Ten spin-polarized electrons on Haldane's sphere at 2l = 33 with softened Coulomb repulsion

N = 10 spin-polarized electrons share the 34 orbitals of one Landau level on a sphere, a finite shell with l = 33/2. That is the value 2l = (7/2) N − 2 of Jain's ν = 2/7 state. With n_m the number of pairs of angular momentum 2l − m (m odd), and Haldane's pseudopotentials V_m as coefficients,
H = 0.3983 n₁ + 0.2773 n₃ + 0.2263 n₅ + 0.1974 n₇ + 0.1785 n₉ + 0.1652 n₁₁ + 0.1553 n₁₃ + 0.1477 n₁₅ + 0.1417 n₁₇ + 0.137 n₁₉ + 0.1333 n₂₁ + 0.1303 n₂₃ + 0.128 n₂₅ + 0.1263 n₂₇ + 0.125 n₂₉ + 0.1243 n₃₁ + 0.124 n₃₃.
These are the rounded values for 1/√(r² + 1) (in units of e²/εℓ) in the n = 0 Landau level, with r the chord in magnetic lengths ℓ and radius √(33/2). There is no neutralizing background. Bound the ground-state energy E.

Bounds are rounded outwards (lower ones down, upper ones up), and the certificate's constant down. Gaps come from the printed numbers.

The 17 numbers n_m ≥ 0 sum to 45. Spread evenly over the pair states they give 9.191, the mean energy of all 1.3×10⁸ states. The occupations 1000000001111100000000000011110000 of the L_z orbitals give E ≤ 8.470. An unrestricted determinant (0.3 s) gives E ≤ 8.295. Gaps to the best upper bound are given as shares of the 0.896 gained below that mean.

Minimizing ⟨H⟩ over mean n_m, under conditions that every state obeys, bounds E from below. The rank-k density multipole has the square G_k = 10 + 2 Σ R_k(m) n_m ≥ 0, where the 6j symbol in R_k(m) = 34(−1)^m{33/2 33/2 33−m; 33/2 33/2 k} makes it a polynomial in x = (33 − m)(34 − m)/577.5 − 1: R₁ = x, R₂ = (1155 x² + 2 x − 385)/768.
With G₁ alone, the minimum 7.480 has n₉ = 165/47 and n₁₁ ≈ 41.49, where R₁ ≈ 0.039, −0.124 and G₁ = 0. Dually, with rounded multipliers, every V_m ≥ 0.1753 + 0.0817 R₁, and Σ R_k n_m ≥ −5, so E ≥ 45·0.1753 − 5·0.0817 ≥ 7.480.
With G₁ and G₂ alone, the minimum 7.908 has n₇ ≈ 23.87, n₉ = 539/51 and n₃₃ ≈ 10.56, where R₂ ≈ −0.431, −0.499, 1.000 and G₁ = G₂ = 0. Dually, again with rounded multipliers, every V_m ≥ 0.1896 + 0.0955 R₁ + 0.0298 R₂, so E ≥ 45·0.1896 − 5·0.1253 ≥ 7.905.
With G₁, …, G₃ alone, the minimum 8.075 has n₅ ≈ 13.80, n₇ ≈ 11.69, n₁₉ ≈ 11.96 and n₂₁ ≈ 7.55, where R₃ ≈ −0.446, −0.304, 0.314, 0.126 and G₁ = G₂ = G₃ = 0.
With G₁, …, G₄ alone, the minimum 8.086 has n₅ ≈ 15.93, n₇ ≈ 7.92, n₁₇ ≈ 12.18, n₁₉ ≈ 5.83 and n₂₉ ≈ 3.13, where R₄ ≈ −0.139, 0.203, −0.330, −0.428, 0.678 and G₁ = G₂ = G₃ = G₄ = 0.
Each row gives the bound, and the multipole that its minimum violates most, both from unrounded n_m.
conditions | E ≥ | gap | worst multipole | time
G_k, k ≤ 1 | 7.480 | 91% | G₂ = −33 | <1 ms
G_k, k ≤ 2 | 7.908 | 43% | G₇ = −28 | 1 ms
G_k, k ≤ 3 | 8.075 | 25% | G₄ = −5.2 | 1 ms
G_k, k ≤ 4 | 8.086 | 23% | G₇ = −4.3 | 2 ms
G_k, k ≤ 5 | 8.086 | 23% | G₇ = −4.3 | 2 ms
G_k, k ≤ 6 | 8.086 | 23% | G₇ = −4.3 | 2 ms
G_k, k ≤ 8 | 8.086 | 23% | G₁₆ = −3.5 | 4 ms
G_k, k ≤ 10 | 8.086 | 23% | G₁₆ = −3.5 | 4 ms
G_k, k ≤ 12 | 8.086 | 23% | G₁₆ = −3.5 | 6 ms
G_k, k ≤ 16 | 8.086 | 23% | G₁₇ = −3.9 | 10 ms
G_k, k ≤ 20 | 8.086 | 23% | all ≥ 0 | 20 ms
Onsager's choice, subtracting the potential's own multipole expansion, gives 7.570 (gap 81%).

A rounded certificate for the full linear program subtracts
0.0604 G₁ + 0.0296 G₂ + 0.011 G₃ + 0.0024 G₄ + 0.0002 G₇ + 0.0001 G₈
from H, leaving the constant −1.03700 and pair energies ≥ 0.20268. So E ≥ 45·0.20268 − 1.03700 ≥ 8.083. The best trial state's excess of 0.212 over that sits, by unrounded values, in G₂ (23%), n₁ (22%), G₁ (16%), G₃ (16%), n₃ (15%) and G₄ (5%), with the other 3% in smaller terms. The unrounded certificate, which isn't printed, proves the stronger 8.086.

For cubic O, O†O + OO† has no three-body part, so it constrains the n_m too. Its positivity for O = a†a†a† (T1: 45 blocks up to 6×6, 0.1 s) leaves the bound as it is. Adding O = a†a†a (T2: 49 blocks up to 17×17, 0.2 s) gives 8.145 (gap 17%). In all, 8.145 ≤ E ≤ 8.295, with the lower bound from the run with T2, whose own certificate isn't printed.

The mean n_m for m ≤ 19 at each optimum, and the structure factor from all the unrounded n_m (uncertified):
m | x | spread evenly | linear program | + T1, T2 | best trial
1 | 0.83 | 5.21 | 0 | 0 | 0.75
3 | 0.61 | 4.89 | 0 | 3.50 | 4.55
5 | 0.41 | 4.57 | 16.07 | 10.11 | 7.53
7 | 0.22 | 4.25 | 7.63 | 5.77 | 6.15
9 | 0.04 | 3.93 | 0 | 3.35 | 3.61
11 | −0.12 | 3.61 | 0 | 2.45 | 2.33
13 | −0.27 | 3.29 | 0 | 2.30 | 2.41
15 | −0.41 | 2.97 | 1.33 | 2.73 | 3.03
17 | −0.53 | 2.65 | 12.15 | 3.36 | 3.41
19 | −0.64 | 2.33 | 3.21 | 3.24 | 3.28
G_k/10 for k = 1, …, 12, linear program: 0, 0, 0, 0, 2.25, 2.84, 0, 0, 1.09, 0.57, 1.51, 2.16.
+ T1, T2: 0.00, 0.02, 0.12, 0.46, 1.84, 1.52, 0.96, 0.79, 0.80, 0.95, 1.14, 1.13.
Best trial: 0.06, 0.16, 0.30, 0.47, 1.58, 1.36, 0.85, 0.92, 0.94, 0.97, 0.93, 0.90.

Adding ⟨H⟩ ≤ 8.296 (just above the upper bound) and extremizing each quantity proves that every ground state has ⟨n₁⟩ ≤ 2.40, ⟨n₃⟩ ≤ 10.71, 0.88 ≤ ⟨G₅⟩ ≤ 27.00 and G₁ ≤ 2.38. As L(L + 1) = 288.75 G₁, its angular momentum is L ≤ 25, out of a possible 120.